What does it cost to align the spins of Eu⁶⁺?

The europium ion Eu⁶⁺ has 57 electrons and a fixed nucleus, with H = Σᵢ(−½∇ᵢ² − 63/rᵢ) + W (continuum, nonrelativistic, atomic units), where W sums 1/rᵢⱼ over 1596 pairs. Bound the lowest energy E(S) at total spin S = 1/2, 9/2, 17/2, 27/2, 35/2, 43/2, 47/2, 55/2 and 57/2, and compare it with the ground state's, E₀.

Bounds, including those on the percentage cost of full polarization, are rounded outwards (lower ones down, upper ones up). Gaps and percentages come from the printed numbers.

The Hartree–Fock determinant [Kr] 4d¹⁰ 4f⁵ 5s² 5p⁴ ⁸I° gives E₀ ≤ −10414. A multiplet of spin S or more has a component with 57/2 + S electrons up and 57/2 − S down, which fill levels separately. Without W, shell n holds n² of each at −1984.5/n²:

S | up, by shell | down, by shell | Σ 1/(2n²) | E(S) ≥
1/2 | 1 + 4 + 9 + 15 | 1 + 4 + 9 + 14 | 125/32 | −15504
9/2 | 1 + 4 + 9 + 16 + 3 | 1 + 4 + 9 + 10 | 1549/400 | −15370
17/2 | 1 + 4 + 9 + 16 + 7 | 1 + 4 + 9 + 6 | 1531/400 | −15192
27/2 | 1 + 4 + 9 + 16 + 12 | 1 + 4 + 9 + 1 | 3017/800 | −14969
35/2 | 1 + 4 + 9 + 16 + 16 | 1 + 4 + 6 | 274/75 | −14501
43/2 | 1 + 4 + 9 + 16 + 20 | 1 + 4 + 2 | 158/45 | −13936
47/2 | 1 + 4 + 9 + 16 + 22 | 1 + 4 | 86/25 | −13654
55/2 | 1 + 4 + 9 + 16 + 25 + 1 | 1 | 217/72 | −11963
57/2 | 1 + 4 + 9 + 16 + 25 + 2 | 0 | 91/36 | −10033

This already excludes S = 57/2 for the ground state. Smearing the 57 electrons to Gaussians of width s lowers their repulsion, and their difference from a screening charge (charges q shaped like exp(−r²/a²)) has a positive Coulomb energy. Dropping that square gives Onsager's inequality W ≥ Σᵢu(rᵢ) − D, with u(r) = maxₛ[Σq erf(r/√(a² + s²))/r − 1/(√(2π)s)] and D = ΣΣqq′/√(π(a² + a′²)). That leaves independent electrons, whose lowest levels we add up. In −½∇² − 63/r + u with no condition on the spin, (q, a) = (2.1, 0.025), (7.5, 0.079), (18.3, 0.21), (28.1, 0.64) gives D ≤ 3926.79 and, per electron, the lower bounds 1s² −1694.99, 2s² −274.32, 2p⁶ −262.08, 3s² −63.57, 3p⁶ −57.94, 3d¹⁰ −47.15, 4s² −15.48, 4p⁶ −13.23, 4d¹⁰ −9.14, 5s² −4.82, 5p⁶ −4.13, 4f³ −4.06, so E₀ ≥ −6705.72 − 3926.79 ≥ −10633.

Refitting the screening for each S, and taking a determinant of that spin, brackets each excitation energy:

S | determinant | E(S) ≤ | E(S) ≥ | E(S) − E₀
1/2 | [Kr] 4d¹⁰ 4f⁴ 5s² 5p⁵ | −10414 | −10633 | 0 to 219
9/2 | [Kr] 4d¹⁰ 4f⁶ 5s² 5p³ | −10414 | −10633 | 0 to 219
17/2 | [Kr] 4d⁷ 4f⁷ 5s 5p³ 5d³ | −10397 | −10612 | 0 to 236
27/2 | [Ar] 3d¹⁰ 4s² 4p³ 4d⁵ 4f⁷ 5s 5p³ 5d⁵ 6s 6p² | −10349 | −10556 | 0 to 284
35/2 | [Ar] 3d⁷ 4s 4p³ 4d⁵ 4f⁷ 5s 5p³ 5d⁵ 5f⁶ 6s | −10184 | −10379 | 35 to 449
43/2 | [Ne] 3s² 3p⁴ 3d⁵ 4s 4p³ 4d⁵ 4f⁷ 5s 5p³ 5d⁵ 5f⁷ 6s 6p³ | −9942 | −10119 | 295 to 691
47/2 | [Ne] 3s 3p³ 3d⁵ 4s 4p³ 4d⁵ 4f⁷ 5s 5p³ 5d⁵ 5f⁷ 6s 6p³ 6d² | −9796 | −9963 | 451 to 837
55/2 | 1s² 2s 2p³ 3s 3p³ 3d⁵ 4s 4p³ 4d⁵ 4f⁷ 5s 5p³ 5d⁵ 5f⁷ 5g 6s 6p³ 6d⁵ | −8606 | −8733 | 1681 to 2027
57/2 | 1s 2s 2p³ 3s 3p³ 3d⁵ 4s 4p³ 4d⁵ 4f⁷ 5s 5p³ 5d⁵ 5f⁷ 5g² 6s 6p³ 6d⁵ | −6848 | −6951 | 3463 to 3785

Here are the certificates for four of these rows. For S = 27/2, (q, a) = (3.2, 0.032), (11.9, 0.11), (22.3, 0.32), (18.5, 1) and D ≤ 3665.19 (the unrounded sum of self-energies near 128, 514, 620, 137 and cross terms near 375, 250, 66.8, 885, 247, 443). For S = 35/2, (q, a) = (2.9, 0.03), (10.1, 0.1), (21.1, 0.3), (22, 1) and D ≤ 3433.08 (the unrounded sum of self-energies near 112, 407, 592, 193 and cross terms near 317, 229, 72.0, 760, 249, 502). For S = 47/2, (q, a) = (2.7, 0.029), (9.7, 0.097), (19.5, 0.33), (24.5, 1.1) and D ≤ 3036.48 (the unrounded sum of self-energies near 100, 387, 460, 218 and cross terms near 292, 179, 67.8, 621, 243, 469). For S = 57/2, (q, a) = (2.7, 0.046), (9.4, 0.15), (20.9, 0.41), (23.6, 1.2) and D ≤ 2458.81 (the unrounded sum of self-energies near 63.2, 235, 425, 185 and cross terms near 183, 154, 59.9, 508, 207, 439). Lower bounds on the filled levels:

subshell | S = 27/2 | S = 35/2 | S = 47/2 | S = 57/2
1s | 1↑ 1↓ −1703.90 | 1↑ 1↓ −1712.91 | 1↑ 1↓ −1730.60 | 1↑ −1797.96
2s | 1↑ 1↓ −281.04 | 1↑ 1↓ −289.63 | 1↑ 1↓ −304.92 | 1↑ −338.51
2p | 3↑ 3↓ −268.94 | 3↑ 3↓ −277.82 | 3↑ 3↓ −293.66 | 3↑ −332.27
3s | 1↑ 1↓ −69.07 | 1↑ 1↓ −74.47 | 1↑ −84.60 | 1↑ −97.92
3p | 3↑ 3↓ −63.51 | 3↑ 3↓ −69.13 | 3↑ −79.65 | 3↑ −94.30
3d | 5↑ 5↓ −52.87 | 5↑ 2↓ −59.12 | 5↑ −70.64 | 5↑ −87.13
4s | 1↑ 1↓ −19.41 | 1↑ −21.85 | 1↑ −26.62 | 1↑ −31.53
4p | 3↑ −17.12 | 3↑ −19.57 | 3↑ −24.38 | 3↑ −29.60
4d | 5↑ −12.93 | 5↑ −15.39 | 5↑ −20.35 | 5↑ −25.85
4f | 7↑ −7.63 | 7↑ −10.03 | 7↑ −15.29 | 7↑ −20.49
5s | 1↑ −6.35 | 1↑ −7.01 | 1↑ −8.75 | 1↑ −10.50
5p | 3↑ −5.50 | 3↑ −6.11 | 3↑ −7.78 | 3↑ −9.57
5d | 5↑ −4.05 | 5↑ −4.55 | 5↑ −6.07 | 5↑ −7.80
5f | empty | 6↑ −2.79 | 7↑ −4.01 | 7↑ −5.39
5g | empty | empty | empty | 2↑ −2.63
6s | 1↑ −2.86 | 1↑ −2.97 | 1↑ −3.34 | 1↑ −3.82
6p | 2↑ −2.55 | empty | 3↑ −2.98 | 3↑ −3.43
6d | empty | empty | 2↑ −2.37 | 5↑ −2.73

So E(27/2) ≥ −6890.72 − 3665.19 ≥ −10556, E(35/2) ≥ −6945.08 − 3433.08 ≥ −10379, E(47/2) ≥ −6925.82 − 3036.48 ≥ −9963 and E(57/2) ≥ −4491.72 − 2458.81 ≥ −6951. As −10379 > −10414, every ground state of Eu⁶⁺ has S ≤ 33/2. S = 27/2 is not excluded: its determinant is 65 above the best one, but its gap is 207. Between neighbouring rows the bounds prove E(35/2) < E(43/2), E(47/2) < E(55/2) and E(55/2) < E(57/2).

Each gap, split by evaluating the steps in the determinant, against its exchange energy X (uncertified):

S | gap | smearing loss | dropped square | the rest | X | gap/X
1/2 | 219 | 93 | 124 | 2 | 227 | 0.96
9/2 | 219 | 94 | 122 | 3 | 228 | 0.96
17/2 | 215 | 93 | 120 | 2 | 228 | 0.94
27/2 | 207 | 89 | 116 | 2 | 226 | 0.92
35/2 | 195 | 83 | 109 | 3 | 221 | 0.88
43/2 | 177 | 75 | 100 | 2 | 214 | 0.83
47/2 | 167 | 70 | 95 | 2 | 213 | 0.78
55/2 | 127 | 51 | 73 | 3 | 195 | 0.65
57/2 | 103 | 38 | 64 | 1 | 181 | 0.57

From S = 1/2 to 57/2 the antiparallel pairs, which no Fermi hole keeps apart, go from 812 to 0, and the smearing loss from 41% to 21% of X. Full polarization costs between 33.2% and 35.6% of the total binding energy.